Temple's inequality by Wick ordering in two dimensions

(a) A particle in two dimensions has H = −∇² + V with V = x⁴/5 + x²y²/2 + 2y⁴ + x² + y² (ħ²/2m = 1). E₀ is its lowest energy. Enclose E₀ from the mean and variance of H in a Gaussian.
(b) As in (a), with V = x⁴/5 + x²y²/2 + 2y⁴ + x² + 4y².

Bounds are rounded outwards (lower ones down, upper ones up), and energy variances are rounded up. Gaps and percentages come from the rounded numbers as printed.

(a) The ground state is unchanged by every reversal of coordinates that keeps V; let E₁ be the next such level. With V₀ = 9x²/4 + 4y²,
  V − V₀ = (1/5)(x² + 5y²/4 − 25/8)² + (27/16)(y² − 23/54)² − 61/27
V₀'s first such excited state is the one that grows as x² times its Gaussian, at 3/2 + 2 + 3 + 3 = 19/2, so E₁ ≥ 19/2 − 61/27 > 36/5 = ρ. If E₁ ≥ ρ, then (H − E₀)(H − ρ) ≥ 0, so a state of mean energy η < ρ and variance σ² gives Temple's bounds η − σ²/(ρ − η) ≤ E₀ ≤ η.

If a Gaussian φ² gives x the variance α, the Wick powers :x²: = x² − α, :x³: = x³ − 3αx and :x⁴: = x⁴ − 6αx² + 3α² are orthogonal, with ⟨(:xⁿ:)²⟩ = n!αⁿ. Mixed powers are their products. In them, the constant term of Hφ/φ is η and the rest gives σ².

Take φ = e^(−x²/2 − y²), with variances (1/2, 1/4). Then
  Hφ/φ = x⁴/5 + x²y²/2 + 2y⁴ − 3y² + 3
    = (1/5):x⁴: + (1/2):x²y²: + 2:y⁴: + (29/40):x²: + (1/4):y²: + 227/80
  σ² = (1/5)²(3/2) + (1/2)²(1/16) + 2²(3/32) + (29/40)²(1/2) + (1/4)²(1/8) ≤ 0.722
with 52% of that from :y⁴:. So η = 227/80 and E₀ ≥ 227/80 − 0.722/(36/5 − 227/80) > 2.671.

Take φ = e^(−2x²/3 − y²), with variances (3/8, 1/4). Then
  Hφ/φ = x⁴/5 + x²y²/2 + 2y⁴ − 7x²/9 − 3y² + 10/3
    = (1/5):x⁴: + (1/2):x²y²: + 2:y⁴: − (73/360):x²: + (3/16):y²: + 1343/480
  σ² = (1/5)²(243/512) + (1/2)²(9/256) + 2²(3/32) + (73/360)²(9/32) + (3/16)²(1/8) ≤ 0.419
with 89% of that from :y⁴:. So η = 1343/480 and E₀ ≥ 1343/480 − 0.419/(36/5 − 1343/480) > 2.702.

So 2.702 ≤ E₀ ≤ 2.798, a gap of 3.5% of the zero-point energy. Numerically (uncertified) E₀ ≈ 2.7768. On the same scale the lower bounds 2.671 and 2.702 miss it by 3.8% and 2.7%, and the upper bounds 2.838 and 2.798 by 2.2% and 0.76%.

(b) With V₀ = 9x²/4 + 25y²/4,
  V − V₀ = (1/5)(x² + 5y²/4 − 25/8)² + (27/16)(y² − 11/54)² − 437/216
V₀'s first such excited state is the one that grows as x² times its Gaussian, at 3/2 + 5/2 + 3 + 3 = 10, so E₁ ≥ 10 − 437/216 > 79/10 = ρ.

Take φ = e^(−x²/2 − 3y²/2), with variances (1/2, 1/6). Then
  Hφ/φ = x⁴/5 + x²y²/2 + 2y⁴ − 5y² + 4
    = (1/5):x⁴: + (1/2):x²y²: + 2:y⁴: + (41/60):x²: − (11/4):y²: + 141/40
  σ² = (1/5)²(3/2) + (1/2)²(1/36) + 2²(1/54) + (41/60)²(1/2) + (11/4)²(1/18) ≤ 0.795
with 53% of that from :y²:. So η = 141/40 and E₀ ≥ 141/40 − 0.795/(79/10 − 141/40) = 23403/7000 > 3.343.

Take φ = e^(−5x²/8 − 5y²/4), with variances (2/5, 1/5). Then
  Hφ/φ = x⁴/5 + x²y²/2 + 2y⁴ − 9x²/16 − 9y²/4 + 15/4
    = (1/5):x⁴: + (1/2):x²y²: + 2:y⁴: + (7/400):x²: + (7/20):y²: + 3451/1000
  σ² = (1/5)²(384/625) + (1/2)²(16/625) + 2²(24/625) + (7/400)²(8/25) + (7/20)²(2/25) ≤ 0.195
with 79% of that from :y⁴:. So η = 3451/1000 and E₀ ≥ 3451/1000 − 0.195/(79/10 − 3451/1000) > 3.407.

So 3.407 ≤ E₀ ≤ 3.451, a gap of 1.3% of the zero-point energy. Numerically (uncertified) E₀ ≈ 3.4421. On the same scale the lower bounds 3.343 and 3.407 miss it by 2.9% and 1.0%, and the upper bounds 3.525 and 3.451 by 2.4% and 0.26%.